Building the Kantorovich potential of four electrons on 9 sites of a simple cubic lattice

A finite lattice model has four electrons, at most one per site. The sites are A (0,0,0), B (0,0,1), C (0,1,1), D (1,1,1), E (0,0,2), F (1,0,2), G (0,1,2), H (1,1,2), J (1,1,3). The Coulomb pair energy 120/r is rounded to w = 120, 85, 69, 60, 54, 49, 36 at squared distances r² = 1, 2, 3, 4, 5, 6, 11. The mean occupations are ρ = A 0.2, B 0.4, C 0.6, D 0.4, E 0.6, F 0.4, G 0.6, H 0.6, J 0.2. A plan is a mixture of configurations (lists of occupied sites) with these means, and V is the least mean repulsion of any plan. No quantum state with these occupations has less.

The pair energies are
    B   C   D   E   F   G   H   J
A 120  85  69  60  54  54  49  36
B     120  85 120  85  85  69  49
C         120  85  69 120  85  54
D              69  85  85 120  60
E                 120 120  85  69
F                      85 120  85
G                         120  85
H                             120

Given any potential u on the sites, call a configuration's repulsion minus its sum of u its net energy. If c is the lowest of the 126 net energies, averaging gives V ≥ c + Σ u_i ρ_i. Start from the Hartree potential Σ_{j≠i} w_ij ρ_j, rounded: u = A 253, B 338, C 325, D 330, E 323, F 332, G 346, H 331, J 282. The lowest is BDGJ, with c = 449 − 338 − 330 − 346 − 282 = −847, so V ≥ −847 + 1302 = 455.

If every lowest configuration has at most k electrons in a set S, but ρ(S) > k, raising u on S by δ gains δ(ρ(S) − k), until a fuller configuration ties. Each step scans many sets for an S with a large gain. It lists the configurations that are lowest, then one that ties with them soonest and its present net energy.
1. S = CEGH has ρ = 2.4 but gets 1 from BDGJ. ACEH has 3 there, at 449 − 253 − 325 − 323 − 331 = −783, so δ = 64/2 = 32. Now u = (253, 338, 357, 330, 355, 332, 378, 363, 282), c = −879, V ≥ 499.8.
2. S = BCEFGHJ has ρ = 3.4 but gets 3 from ACEH, BDGJ. CEHJ has 4 there, at 498 − 357 − 355 − 363 − 282 = −859, so δ = 20. Now u = (253, 358, 377, 330, 375, 352, 398, 383, 302), c = −939, V ≥ 507.8.
3. S = DEFGH has ρ = 2.6 but gets 2 from ACEH, BDGJ, CEHJ. BDFG has 3 there, at 510 − 358 − 330 − 352 − 398 = −928, so δ = 11. Now u = (253, 358, 377, 341, 386, 363, 409, 394, 302), c = −961, V ≥ 514.4.
4. S = BCEG has ρ = 2.2 but gets 2 from ACEH, BDFG, BDGJ, CEHJ. BCEH has 3 there, at 564 − 358 − 377 − 386 − 394 = −951, so δ = 10. Now u = (253, 368, 387, 341, 396, 363, 419, 394, 302), c = −981, V ≥ 516.4.

The lowest configurations can now be mixed into ρ, and such a plan attains the bound:
probability | configuration | repulsion | sum of u
0.4 | BDFG | 85 + 85 + 85 + 85 + 85 + 85 = 510 | 1491
0.2 | ACEH | 85 + 60 + 49 + 85 + 85 + 85 = 449 | 1430
0.2 | CEGH | 85 + 120 + 85 + 120 + 85 + 120 = 615 | 1596
0.2 | CEHJ | 85 + 85 + 54 + 85 + 69 + 120 = 498 | 1479
Hence V = 0.4·510 + 0.2·449 + 0.2·615 + 0.2·498 = 516.4, which is 135 below the mean field, Σ_{i<j} w_ij ρ_i ρ_j = 651.4. Relative to that 135, the gap was 45% initially, 12% after step 1, 6.4% after step 2 and 1.5% after step 3.

A state with this density exceeds V by its mean net energy above c. The next configurations are BFGH (1 above), BEGH (3 above), BFGJ (3 above), CEFH (5 above), AEGH (7 above) and BCFG (8 above), which ties with one other. So any state with this density, quantum or classical, whose repulsion is at most 516.5 has at least 90% of its probability on the six lowest ones.